Bound states of a network with six attractive vertices and one lead

The wires are AB, BC, BD, CD, EJ, GH, HI, HJ of length 1; AE, BE, DG, EF, FI of length 2. A half-infinite lead starts at E. A continuous ψ has the energy ∫ψ′² + Σαψ(vertex)², with α = −1 at C, D, E, F, I and J; α = 0 at B; α = 2 at A, G and H. Count the levels λ = −κ² below the continuum, and bound them.

Bounds on λ and κ are rounded outwards (lower ones down, upper ones up), and for the supersolution κ coth κℓ is rounded down and κ/sinh κℓ up. Percentages and factors come from the printed bounds, and are rounded up.

For given vertex values, named after the vertices, the least energy is approached with ψ linear on the wires and nearly constant on the leads:

7A²/2 + 7B²/2 + C² + 3D²/2 + 3E²/2 + 7G²/2 + 5H² + I²/2 + J² − 2AB − AE − 2BC − 2BD − BE − 2CD − DG − EF − 2EJ − FI − 2GH − 2HI − 2HJ
= (7/2)(A − 2B/7 − E/7)² + (C − B − D)² + (31/14)(B − 28D/31 − 9E/31)² − (81/62)(D + 4E/9 + 31G/81)² + (299/81)(G + 18E/299 − 81H/299)² + (1/2)(I − F − 2H)² − (1/2)(F + E + 2H)² + (594/299)(E + 317H/594 − 299J/594)² + (2473/594)(H − 277J/2473)² + (1099/2473)J².

With two negative squares, there are exactly two negative levels.

Cutting every wire at its midpoint lowers all levels, and forcing ψ = 0 at a vertex's neighbours raises the lowest. Either way, each attractive vertex is left at the centre of a star, whose κ solves one equation.

vertex | cut star | pinned star
C, J | κ[2 tanh(κ/2)] = 1, κ ≤ 1.044 | unbound: Σ1/ℓ = 2 ≥ 1
D | κ[2 tanh(κ/2) + tanh(κ)] = 1, κ ≤ 0.745 | unbound: Σ1/ℓ = 5/2 ≥ 1
E | κ[1 + tanh(κ/2) + 3 tanh(κ)] = 1, κ ≤ 0.419 | unbound: Σ1/ℓ = 5/2 ≥ 1
F | κ[2 tanh(κ)] = 1, κ ≤ 0.772 | unbound: Σ1/ℓ = 1 ≥ 1
I | κ[tanh(κ/2) + tanh(κ)] = 1, κ ≤ 0.888 | unbound: Σ1/ℓ = 3/2 ≥ 1

So λ₁ ≥ −1.09. No pinned star binds, though the network does.

For given vertex values, the least energy plus κ²∫ψ² is a quadratic form. Its matrix Q has the diagonal α + κ×(leads) + Σκ coth κℓ and the off-diagonals −κ/sinh κℓ. At κ = 0.6, (κ coth κℓ, κ/sinh κℓ) is (1.117, 0.943) for ℓ = 1; (0.719, 0.398) for ℓ = 2. Rounded down and applied to (6, 16, 31, 24, 18, 51, 6, 12, 38, 23), Q gives

A: 3.836×6 − 0.943×16 − 0.398×18 = 0.764
B: 4.070×16 − 0.943×(6 + 31 + 24) − 0.398×18 = 0.433
C: 1.234×31 − 0.943×(16 + 24) = 0.534
D: 1.953×24 − 0.943×(16 + 31) − 0.398×6 = 0.163
E: 2.874×18 − 0.398×(6 + 16 + 51) − 0.943×23 = 0.989
F: 0.438×51 − 0.398×(18 + 38) = 0.05
G: 3.836×6 − 0.398×24 − 0.943×12 = 2.148
H: 5.351×12 − 0.943×(6 + 38 + 23) = 1.031
I: 0.836×38 − 0.398×51 − 0.943×12 = 0.154
J: 1.234×23 − 0.943×(18 + 12) = 0.092

Such a positive vector with no negative row (a supersolution) makes Q positive semidefinite, so λ₁ ≥ −0.36. In general Q has one negative pivot for each level below −κ². Take the pivots from A to J.

At κ = 0.592 they are 3.83, 3.82, 0.995, 0.318, 2.50, 0.365, 3.27, 5.07, 0.207, 0.0020, and at 0.591 the negative one is J's −0.021, so −0.3505 ≤ λ₁ ≤ −0.3492.
At κ = 0.517 they are 3.75, 3.69, 0.927, 0.026, −1.38, 0.462, 10.7, 5.18, 0.047, 0.146, and at 0.516 the negative ones are E's −2.1 and J's −0.27, so −0.2673 ≤ λ₂ ≤ −0.2662.

Against those upper bounds, κ² of the deepest cut stars overstates the binding energies by at most a factor of 3.2 and a factor of 4.1, and the supersolution, with κ set just above the numerical ground state's, overstates the first by at most 3.1%.